Electron capture from B⁴⁺ (n = 2) into Na¹⁰⁺ (n = 4)

An electron in ℝ³ has H = −½Δ − 11/r_A − 5/r_B in atomic units, with A and B fixed R apart. In ξ = (r_A+r_B)/R and η = (r_B−r_A)/R, the level 4fπ of NaB¹⁵⁺ has axial angular momentum m = 1, no node in ξ and 2 nodes in η, and 5gπ has one more in η (the names are those of the united atom). How close do their energies E come for 6 ≤ R ≤ 10?

Bounds are rounded outwards (lower ones down, upper ones up). Percentages and the tables' bounds on the gap come from the printed numbers.

A's n = 4 parabolic state with n₁ = 0, n₂ = 2 has E ≈ −121/32 − 5/R − 60/(11R²) − 360/(121R³), and B's n = 2 state with n₂ = 0 has E ≈ −25/8 − 11/R + 66/(25R³). To order 1/R these uncertified curves meet at 6/(21/32) = 9.14, and with all their terms at 7.96. Their combinations have 2 + 0 = 2 or 3 nodes in η.

With E = −2p²/R², 2r_Ar_B(H−E) is the sum of X = −∂(ξ²−1)∂ + 1/(ξ²−1) + p²(ξ²−1) − 16Rξ on ξ > 1 and Y = −∂(1−η²)∂ + 1/(1−η²) + p²(1−η²) − 6Rη on |η| < 1. Both levels use X's lowest eigenvalue α, with Y's third or fourth β. Those never coincide, so 4fπ and 5gπ can't cross. As α + β grows with p and vanishes at a level, the level is above a trial energy exactly when α + β > 0 there. On Laguerre and Legendre series, X and Y are diagonal plus a sum of squares. Dropping the squares beyond a cut gives exact floors under α and β, and zeroing the coefficients beyond it gives ceilings.
At R = 7.9915 and p = 11.9872, 4fπ has α ≤ −89.247 and β ≤ 89.246, so α + β ≤ −0.001, and 5gπ has α ≥ −89.2471 and β ≥ 89.2477, so α + β ≥ 0.0006. In Y, 143.7(1−η²) − 47.95η crests at η = −0.17 with the value 147.7, 58.5 above 4fπ's β ≈ 89.2, so the electron has to tunnel from B to A.

At 7.9915, cuts at N Laguerre and L Legendre terms give:
N | L | 4fπ | 5gπ | apart by at least | time
2 | 13 | [−4.63, −4.49] | [−4.52, −4.48] | overlap | 10 ms
2 | 15 | [−4.513, −4.499] | [−4.511, −4.498] | overlap | 20 ms
3 | 17 | [−4.50025, −4.50006] | [−4.50000, −4.49990] | 0.00006 | 20 ms
3 | 19 | [−4.500099, −4.500077] | [−4.499938, −4.499916] | 0.000139 | 20 ms
4 | 19 | [−4.500082, −4.500078] | [−4.499921, −4.499917] | 0.000157 | 20 ms
4 | 21 | [−4.500080, −4.500079] | [−4.499919, −4.499918] | 0.00016 | 20 ms

From 6 to 10 the two trade places. The last column has each one's probability (uncertified) of being on B's side of the crest in Y's potential.
R | 4fπ | 5gπ | gap ≤ | on B
6 | [−4.96, −4.95] | [−4.79, −4.78] | 0.18 | >0.99, <0.01
7.985 | [−4.50114, −4.50113] | [−4.50066, −4.50065] | 0.00049 | 0.97, 0.03
7.99 | [−4.50031, −4.50030] | [−4.50011, −4.50010] | 0.00021 | 0.77, 0.23
7.9915 | [−4.5000792, −4.5000791] | [−4.4999182, −4.4999181] | 0.000162 | 0.50, 0.50
7.993 | [−4.49989, −4.49988] | [−4.49970, −4.49969] | 0.00020 | 0.23, 0.77
7.997 | [−4.49945, −4.49944] | [−4.49904, −4.49903] | 0.00042 | 0.04, 0.96
10 | [−4.34, −4.33] | [−4.23, −4.22] | 0.12 | <0.01, >0.99

A table says nothing between its rows, but the product RE falls as R grows, by the virial theorem. So on a stretch [x, y] the gap is at least (y × 5gπ's floor at y − x × 4fπ's ceiling at x)/y. For instance,
on [9.76, 10], (9.76×4.35 − 10×4.23)/10 ≥ 0.0156;
on [9.55, 9.76], (9.55×4.36 − 9.76×4.26)/9.76 ≥ 0.00618;
on [9.36, 9.55], (9.36×4.382 − 9.55×4.276)/9.55 ≥ 0.0188;
on [7.99156, 7.99167], (7.99156×4.50007 − 7.99167×4.499895)/7.99167 ≥ 0.000113;
on [7.99145, 7.99156], (7.99145×4.500086 − 7.99156×4.49991)/7.99156 ≥ 0.000114;
on [7.99134, 7.99145], (7.99134×4.500101 − 7.99145×4.499925)/7.99145 ≥ 0.000114;
on [6.1, 6.32], (6.1×4.92 − 6.32×4.73)/6.32 ≥ 0.0187;
on [6, 6.1], (6×4.95 − 6.1×4.77)/6.1 ≥ 0.0988.
146 stretches prove a gap of at least 0.000100, 229 stretches (4.5 s) prove 0.000150, and 352 stretches (7.7 s) prove 0.000158. So the least gap is in [0.000158, 0.000162], which fixes it to 2.5%; its top end is 0.0052% of B⁴⁺'s n = 2 binding energy.

The slopes of the two series differ by 6/R² − 10.9/R³ − 16.8/R⁴ = 0.0685 at R = 7.99. With that, Landau–Zener theory (no bound) gives even odds of capture in one passage at the radial speed π(0.000162)²/(2 ln 2 × 0.0685) = 8.7×10⁻⁷.